The one-dimensional soft-Coulomb model of H₃

Three electrons on a continuous line repel by w(r) = 1/√(r² + 1), in atomic units. Fixed nuclei of charges 1, 1 and 1 at x = −3, 0 and 3 attract each with v(x) = −1/√((x + 3)² + 1) − 1/√(x² + 1) − 1/√((x − 3)² + 1). E is the lowest quartet, and E′ the second quartet. Nuclear repulsion is not included.

Bounds, including those on v and orbital energies, are rounded outwards (lower ones down, upper ones up). Gaps come from the printed numbers.

Cutting the line at ±24 with Neumann conditions can only lower E, and v ≥ −0.127 outside. With one, two or three electrons out there, their repulsion dropped and the rest bounded as below, the energy is at least −2.312 − 0.127 = −2.439, −1.398 − 2 × 0.127 = −1.652 or −3 × 0.127 = −0.381. So a lower bound for |x| < 24 holds on the whole line, up to −2.439.

At the nuclei, v(0) = −1/√10 − 1 − 1/√10 = −1.632 and v(3) = −1/√37 − 1/√10 − 1 = −1.481. Inside the cuts, orbitals 1 to 7 have energies of at least −1.398, −1.197, −1.009, −0.684, −0.500, −0.371, −0.282. Dropping w gives E ≥ −1.398 − 1.197 − 1.009 = −3.604.

A preliminary trial state gives E ≤ −2.73. Bazley's inequality w ≥ P[P(w + c)⁻¹P]⁻¹P − c holds for any projection P and shift c > 0. If P keeps the orbital products with energy under the cutoff −2.73 + 3c, all others stay at or above −2.73, and a finite matrix gives the bound. Projected singly, the pairs in the orbitals (1,2,3), even or odd under exchange, would trade means for harmonic means:
pair | number | ⟨w⟩ | 1/⟨1/(w + 0.02)⟩ − 0.02
(1,2) odd | 1 | 0.440 − 0.126 ≈ 0.314 | 0.270
(1,3) odd | 1 | 0.426 − 0.086 ≈ 0.340 | 0.298
(2,3) odd | 1 | 0.424 − 0.152 ≈ 0.272 | 0.209
First order is about −3.604 + 0.314 + 0.340 + 0.272 ≈ −2.678. The cutoff −2.67 keeps 16 quartets and gives −2.756. The best trial state's main configurations in the first eight orbitals have these uncertified weights.
orbitals | energy | in that matrix's lowest state | in the best trial state
(1,2,3) | −1.398 − 1.197 − 1.009 = −3.604 | 0.9110 | 0.8917
(1,3,4) | −1.398 − 1.009 − 0.684 = −3.091 | 0.0613 | 0.0691
(1,2,5) | −1.398 − 1.197 − 0.500 = −3.095 | 0.0269 | 0.0348
(3,4,5) | −1.009 − 0.684 − 0.500 = −2.193 | left out | 0.0010
(1,2,7) | −1.398 − 1.197 − 0.282 = −2.877 | 0.0003 | 0.0005
(2,3,7) | −1.197 − 1.009 − 0.282 = −2.488 | left out | 0.0003
(2,4,6) | −1.197 − 0.684 − 0.371 = −2.252 | left out | 0.0003
all others | – | 0.0005 | 0.0023

Rayleigh–Ritz with walls at ±24 gives upper bounds, and gaps are relative to w's effect, 0.863.
c | cutoff | Neumann states | lower | upper | gap | time
0.02 | −2.67 | 16 | −2.756 | −2.735 | 2.4% | 40 ms
0.15 | −2.28 | 44 | −2.747 | −2.736 | 1.3% | 50 ms
0.3 | −1.83 | 116 | −2.7433 | −2.7398 | 0.41% | 60 ms
0.7 | −0.63 | 820 | −2.74154 | −2.74089 | 0.075% | 0.35 s
So −2.74154 ≤ E ≤ −2.74089. The trial state has ⟨Σw⟩ ≈ 0.802 and largest natural occupations 0.999, 0.997, 0.996, 0.003, with 1.03, 0.94 and 1.03 electrons nearest to x = −3, 0 and 3.

The same method encloses the other state.
state | bound without w (inside the cuts) | main orbitals and weight | lower | upper | minus E
second quartet | −3.279 | (1,2,4), 58% | −2.46101 | −2.46057 | [0.27988, 0.28097]

Moving the three nuclei gives:
spacings | nuclear repulsion | that plus E | E′ − E
2, 2 | 2w(2) + w(4) = 1.1370 | [−1.8009, −1.7994] | [0.1732, 0.1787]
2.5, 2.5 | 2w(2.5) + w(5) = 0.9389 | [−1.8935, −1.8914] | [0.2302, 0.2334]
3, 3 | 2w(3) + w(6) = 0.796855 | [−1.94469, −1.94403] | [0.27988, 0.28097]
3.5, 3.5 | 2w(3.5) + w(7) = 0.6909 | [−1.97386, −1.97304] | [0.31665, 0.31824]
4.5, 4.5 | 2w(4.5) + w(9) = 0.5443 | [−1.99805, −1.99781] | [0.35820, 0.35985]
The total falls at each step outwards.